Error bounds on the occupation of 17a in peroxynitrous acid

Peroxynitrous acid, HNO₃, has the SMILES OON=O, whose order numbers its heavy atoms. The conformer taken has these (x, y, z) in Å: O1 (−0.18, −0.06, 1.33), O2 (−0.10, 0.59, 0.06), N3 (−0.23, −0.46, −0.95), O4 (−0.25, 0.04, −2.01), H on O1 (0.77, −0.11, 1.57). Ĥ is the Coulomb Hamiltonian of 22 electrons (10 more are frozen) in 13 orbitals: 6a² 7a² 8a² 9a² 10a² 11a² 12a² 13a² 14a² 15a² 16a² of Hartree–Fock (RHF) in cc-pVDZ, and the lowest 2 of the 5 virtual combinations closest to the STO-3G space. Its rounded integrals define a finite-basis problem, not the continuum one. Energies are in mEh, with totals counted from E(RHF) = −279.413 Eh. The Fock levels are 6a −1503 (40% on O1), 7a −1247 (40% on O1), 8a −948 (39% on O4), 9a −774 (29% on O4), 10a −751 (28% on O4), 11a −728, 12a −664 (39% on O4), 13a −611 (42% on O1), 14a −558 (70% on O1), 15a −512 (62% on O2), 16a −456 (35% on O4), 17a 132 (57% on N3) and 18a 308 (40% on O2). Percentages are uncertified weights of orbitals on atoms and, below, of vectors in excitations i → a of the RHF determinant (only the largest are listed).

ψ is the lowest of 2366 ¹A states (in C₁), and A is the occupation of 17a, the number of electrons in that orbital. Operators are projected on these states. Enclose ⟨A⟩ in ψ from the means E, a and standard deviations σ, Δ of Ĥ, A in trial states φ: the normalized Møller–Plesset wavefunctions through a given order. A sharp floor under the second level may be used. Bounds are rounded outwards. Widths are taken from the printed bounds; other table entries, intermediate steps and diagnostics use unrounded values.

As an exception, ratios quoted in the text come from the printed numbers. Bounds on sin θ are rounded up, and the worst-case cos θ down.

The one-electron matrix of A has the rounded eigenvalues 0 (×12), 1. Filling the unrounded ones from either end with 11 pairs gives A₋ = 0 ≤ A ≤ A₊ = 2. The determinant is an eigenstate of A, with Δ = 0, and its σ² = 322² is 13% 12a² → 17a², 7.2% 13a² → 18a² and 5.3% 12a 15a → 17a². The second ¹A level (79% 16a → 17a), rounded down, is β = 68. A verified Cholesky factorization of Ĥ − β plus a rank-one term proves that only ψ lies below it (this step needs the whole matrix, and is not timed below).

Write ψ = φ cos θ + χ sin θ, with χ ⊥ φ. Any admixture of levels above β adds to the spread of φ's energy, so (Temple, Eckart) tan θ ≤ σ/(β − E), which for order 1 is 121.9/(68 + 71.0): at worst, sin θ = 0.660 and cos θ = 0.7512. If B ⪰ 0 has mean b in φ, Cauchy–Schwarz gives ⟨B⟩ ≥ ⟨ψ|B|φ⟩²/b ≥ (b cos θ − Δ sin θ)²/b for a positive bracket (Weinhold). Here a = 0.039 and Δ = 0.2649. For B = A the bracket is 0.039×0.7512 − 0.2649×0.660 = −0.146, which adds nothing to A₋. For B = 2 − A the bracket is 1.961×0.7512 − 0.2649×0.660 = 1.298, so ⟨A⟩ ≤ 2 − 1.298²/1.961 ≈ 1.2.

The same steps for each trial state, with the milliseconds taken to find it, give:
φ | dimension | ms | E | σ | a | Δ | sin θ ≤ | lower | upper
RHF | 1 | <0.1 | 0.0 | 322 | 0.000 | 0 | 0.979 | A₋ | 1.92
order 1 | 276 | 5 | −71.0 | 122 | 0.039 | 0.265 | 0.660 | A₋ | 1.14
order 2 | 2366 | 10 | −81.6 | 54.8 | 0.071 | 0.358 | 0.344 | A₋ | 0.53
order 3 | 2366 | 14 | −83.6 | 27.1 | 0.089 | 0.398 | 0.177 | A₋ | 0.29
order 4 | 2366 | 19 | −84.0 | 13.8 | 0.096 | 0.413 | 0.0907 | 0.03 | 0.19
order 6 | 2366 | 28 | −84.2 | 4.31 | 0.101 | 0.421 | 0.0283 | 0.078 | 0.126
order 8 | 2366 | 37 | −84.2 | 1.68 | 0.101 | 0.422 | 0.0111 | 0.092 | 0.111

The width at order 8 is 19% of 0.102, the distance from RHF's 0 to the uncertified true 0.102.

Diagonalization (uncertified) gives E₀ = −84.22 and ⟨A⟩ = 0.1017, and locates the slack. For some of the trial states, the table compares the bound on sin θ that an exact E₀ would allow with the true value, and then shows what the error χ is made of and how much it changes ⟨A⟩:
φ | E − E₀ | Eckart's √((E − E₀)/(β − E₀)) | true sin θ | χ | cosine of χ and (A − a)φ | linear term, sin 2θ ⟨χ, Aφ⟩ | ⟨A⟩ − a
order 1 | 13 | 0.30 | 0.12 | 68% doubles | 0.67 | 0.043 | 0.063
order 2 | 2.7 | 0.14 | 0.058 | 64% doubles | 0.63 | 0.026 | 0.031
order 3 | 0.65 | 0.066 | 0.031 | 53% doubles | 0.47 | 0.012 | 0.013
order 4 | 0.19 | 0.036 | 0.018 | 58% doubles | 0.34 | 0.0051 | 0.0055
order 6 | 0.026 | 0.014 | 0.0079 | 58% doubles | 0.15 | 0.0010 | 0.0011

At order 2, the bound on sin θ is 5.9 times the truth: it allows for an error only 152 above E₀, while the root-mean-square excitation is 939.

With order 8's sin θ ≤ 0.0111, other observables are bounded too:
observable | range | RHF | a | Δ | lower | upper
spatial extent, Σr² over the 22 active electrons, about the centre of nuclear charge (in a₀²) | [156.9, 206.1] | 190.49 | 190.02 | 6.46 | 189.87 | 190.17
number of promoted electrons, the total occupation of the orbitals that RHF leaves empty | [0, 4] | 0 | 0.152 | 0.538 | 0.140 | 0.165

Varying O1–O2 (moving its two sides rigidly), with new orbitals, order 8 gives:
O1–O2 | β − E | σ | sin θ ≤ | range | a | Δ | lower | upper
1.20 Å | 148 | 4.61 | 0.0313 | [0, 2] | 0.109 | 0.421 | 0.083 | 0.137
1.43 Å | 152 | 1.68 | 0.0111 | [0, 2] | 0.101 | 0.422 | 0.092 | 0.111
1.70 Å | 154 | 2.61 | 0.0170 | [0, 2] | 0.144 | 0.459 | 0.129 | 0.161
1.90 Å | 94 | 3.71 | 0.0393 | [0, 2] | 0.28 | 0.682 | 0.22 | 0.34
2.30 Å | 36 | 7.58 | 0.205 | [0, 2] | 0.49 | 0.852 | 0.19 | 0.88